Barta bounds for the 3dδ level of NeH¹⁰⁺ at R = 0.4

An electron in ℝ³ has H = −½Δ − 10/r_A − 1/r_B in atomic units, with A and B fixed 0.4 apart. With ξ = (r_A+r_B)/0.4 and η = (r_B−r_A)/0.4, 3dδ is ρ²e^(2iφ)f(ξ)g(η), in cylindrical ρ and φ, where f has no node and g has no node. We enclose its energy E without any integral.

Bounds are rounded outwards (lower ones down, upper ones up). Gaps come from the printed bounds.

The atomic ψ = ρ²e^(2iφ)exp(−(10/3)r_A) has Hψ/ψ = −50/9 − 1/r_B, which has no floor. With both cusps, ρ²e^(2iφ)exp(−(10/3)r_A − (1/3)r_B) has Hψ/ψ = −101/18 − (10/9)cos θ, where AB subtends θ at the electron, so −121/18 ≤ E ≤ −9/2.

For E = −(25/2)p², 2r_Ar_B(H−E) acts on fg as the sum of
X = −(ξ²−1)∂² − 6ξ∂ + p²(ξ²−1) − 4.4ξ and Y = −(1−η²)∂² + 6η∂ + p²(1−η²) − 3.6η.
X's lowest eigenvalue α and Y's lowest β grow with p and cancel at 3dδ, so α + β ≥ 0 at some p proves E ≥ −(25/2)p². By Barta's inequality they lie within the ranges of Xf/f and Yg/g for positive trial functions.

From below, take p = 0.735, t = (ξ−1)/(ξ+1) in [0,1), and f = e^(−0.735ξ). Then Xf/f has the term (1.47×3 − 4.4)ξ ≥ 0.01, and the rest is 0, which runs from 0.000 at t = 0 to 0.000 at 1. Adding the ξ term's 0.01, α ≥ 0.01.
Put g = exp(∫v dη) with v = 0.6. Then Yg/g = 0.540 − 3.6η − 0.540η² − (1−η²)(0.36) + 6η(0.6)
= 0.180 − 0.180η²,
whose turning and end values are 0.000 at η = −1, 0.180 at 0 and 0.000 at 1. So β ≥ 0.00, α + β ≥ 0.01, and E ≥ −(25/2)(0.735)² ≥ −6.76. Here and below, coefficients are shown rounded, but each step and value uses the exact ones.

From above, take p = 0.723, and f = (ξ+1)^(0.04) e^(−0.723ξ). Then Xf/f has the term (1.446×3.04 − 4.4)ξ ≤ −0.00416, and the rest is −0.1778 − 0.0816t, which runs from −0.1778 at t = 0 to −0.2594 at 1. Adding the ξ term's −0.00416, α ≤ −0.182.
Put g = exp(∫v dη) with v = 0.6. Then Yg/g = 0.5227 − 3.6η − 0.5227η² − (1−η²)(0.36) + 6η(0.6)
= 0.1627 − 0.1627η²,
whose turning and end values are 0.0000 at η = −1, 0.1627 at 0 and 0.0000 at 1. So β ≤ 0.163, α + β ≤ −0.019, and E ≤ −(25/2)(0.723)² ≤ −6.534.

At p = 0.735, β's floor 0.00 becomes −3.60 without the coefficient 0.6.

Tuning p and the polynomials in the two exponents, of the listed degrees in t and η, gives these bounds on E. It starts from a fit to the finite-difference results below. The slack is how far the floors lie under α and β at the true p.
degrees | lower | upper | gap/(−E) | slack under α, β | time
0, 0 | −11.8 | −4.0 | 118% | 0.02, 4 | 4 ms
0, 1 | −6.73 | −6.56 | 2.6% | 0.02, 0.1 | 30 ms
1, 2 | −6.6129 | −6.6062 | 0.10% | 0.0002, 0.004 | 60 ms
1, 3 | −6.6102 | −6.6081 | 0.032% | 0.0002, 0.0003 | 60 ms
2, 4 | −6.609803 | −6.609790 | 0.00020% | 1×10⁻⁶, 7×10⁻⁶ | 70 ms

Finite differences, uncertified, give E ≈ −6.60980 and α = −β ≈ −0.1414.